An exciton in a square quantum well

An electron and a hole with m_h/m_e = 1 lie between hard walls at z = 0 and 0.5. With p their relative momentum in the plane and r their distance, H = ½p² − 0.25∂²/∂z_e² − 0.25∂²/∂z_h² − 1/r, in effective atomic units. In the continuum, enclose E, the lowest level with L_z = 0 that is even about the midplane, measured from 2π².

Bounds are rounded outwards (lower ones down, upper ones up), with the costs Δ rounded down, and θ and the lowest K up. Percentages come from the printed bounds, and the one after “at most” is rounded up.

With ρ the distance in the plane, 1/r ≤ 1/ρ gives the two-dimensional level n = 1/2, E ≥ −2.

Subband n is sin(nπz/0.5). The next six pairs of electron and hole subbands of even parity, (2, 2), (1, 3), (3, 1), (3, 3), (2, 4) and (4, 2), cost 3, 4, 4, 8, 9 and 9 times 2π² more than the lowest, or at least Δ = 59.2, 78.9, 78.9, 157, 177 and 177. Hydrogen's ground state gives ⟨1/r⟩ ≤ √(2⟨K⟩) for the whole kinetic energy K. The ratio of that bound to K's excess over the threshold falls as K grows. So in the higher subbands it is greatest at their lowest K, about 79, where it's √158/59.2 ≤ θ = 0.22. So 0.78Δ is left after the attraction. Let V(ρ) be the elements of 1/r from the lowest subband, with V₁ the diagonal one. Keeping that subband alone, the planar well of depth V₁ bounds E from above. Completing a square with each higher subband's remaining cost gives the deeper well W = V₁ + ΣV²/(0.78Δ), which bounds it from below. The table shows three of the V. Its W sums five, unrounded, and charges the rest of the variance to the sixth Δ.
ρ | 1/ρ | V₁ | V to (2, 2) | V to (1, 3) | V to (3, 1) | variance of 1/r | W | 0.83/ρ + 0.34
0.02 | 50.0 | 16.0 | 6.4 | −3.3 | −3.3 | 160 | 18.0 | 41.8
0.03 | 33.3 | 13.7 | 4.9 | −2.6 | −2.6 | 78 | 14.7 | 28.0
0.05 | 20.0 | 10.8 | 3.2 | −1.7 | −1.7 | 27 | 11.2 | 16.9
0.09 | 11.1 | 7.76 | 1.7 | −0.92 | −0.92 | 5.8 | 7.86 | 9.56
0.1 | 10.0 | 7.26 | 1.5 | −0.80 | −0.80 | 4.3 | 7.33 | 8.64
0.2 | 5.00 | 4.37 | 0.46 | −0.26 | −0.26 | 0.37 | 4.38 | 4.49
0.4 | 2.50 | 2.39 | 0.096 | −0.055 | −0.055 | 0.015 | 2.39 | 2.42
0.6 | 1.67 | 1.63 | 0.033 | −0.019 | −0.019 | 0.0018 | 1.63 | 1.72
1 | 1.00 | 0.992 | 0.0077 | −0.0045 | −0.0045 | 1.0e-4 | 0.992 | 1.17
2 | 0.500 | 0.499 | 0.0010 | −5.9e-4 | −5.9e-4 | 1.7e-6 | 0.499 | 0.755
The last column is proved to exceed W, so E ≥ −0.34 − 0.83²/(2·0.5²) ≥ −1.72. The mean squared separation along z is 0.25·(1/6 − 1/π²) ≈ 0.01634, so far out V₁ ≈ 1/ρ − 0.00817/ρ³.

Fine staircases put V₁'s level between −1.3172 and −1.3129, so E ≤ −1.3129. All the V² add up to the variance of 1/r in the lowest subband, so W's sum can stop after a few terms, with the remainder charged to the next Δ:
terms | next Δ | lower | gap/binding | seconds
0 | 59.2 | −1.3483 | 2.7% | 0.7
1 | 78.9 | −1.3425 | 2.3% | 0.7
2 | 78.9 | −1.3425 | 2.3% | 0.7
3 | 157 | −1.3358 | 1.7% | 0.7
5 | 177 | −1.3352 | 1.7% | 0.8
So one subband misses at most 1.7% of the binding energy, which is taken at the upper bound. The staircases' own error is 19% of the last gap.

The one-subband state has ⟨ρ⟩ ≈ 0.685 and ⟨V₁⟩ ≈ 2.27, and ⟨V²⟩/Δ is 0.38/59.2 ≈ 0.0064 for (2, 2), 0.11/78.9 ≈ 0.0014 for (1, 3), 0.11/78.9 ≈ 0.0014 for (3, 1), 0.16/157 ≈ 0.0010 for (3, 3) and 0.038/177 ≈ 2.1e-4 for (2, 4) (uncertified).

Scaling the width, with each E measured from its own subband:
width | θ | lower | upper | gap/binding
0.15 | 0.064 | −1.68065 | −1.67606 | 0.27%
0.3 | 0.13 | −1.4966 | −1.4857 | 0.73%
0.4 | 0.18 | −1.4074 | −1.3912 | 1.2%
0.5 | 0.22 | −1.3352 | −1.3129 | 1.7%
0.6 | 0.26 | −1.2757 | −1.2463 | 2.4%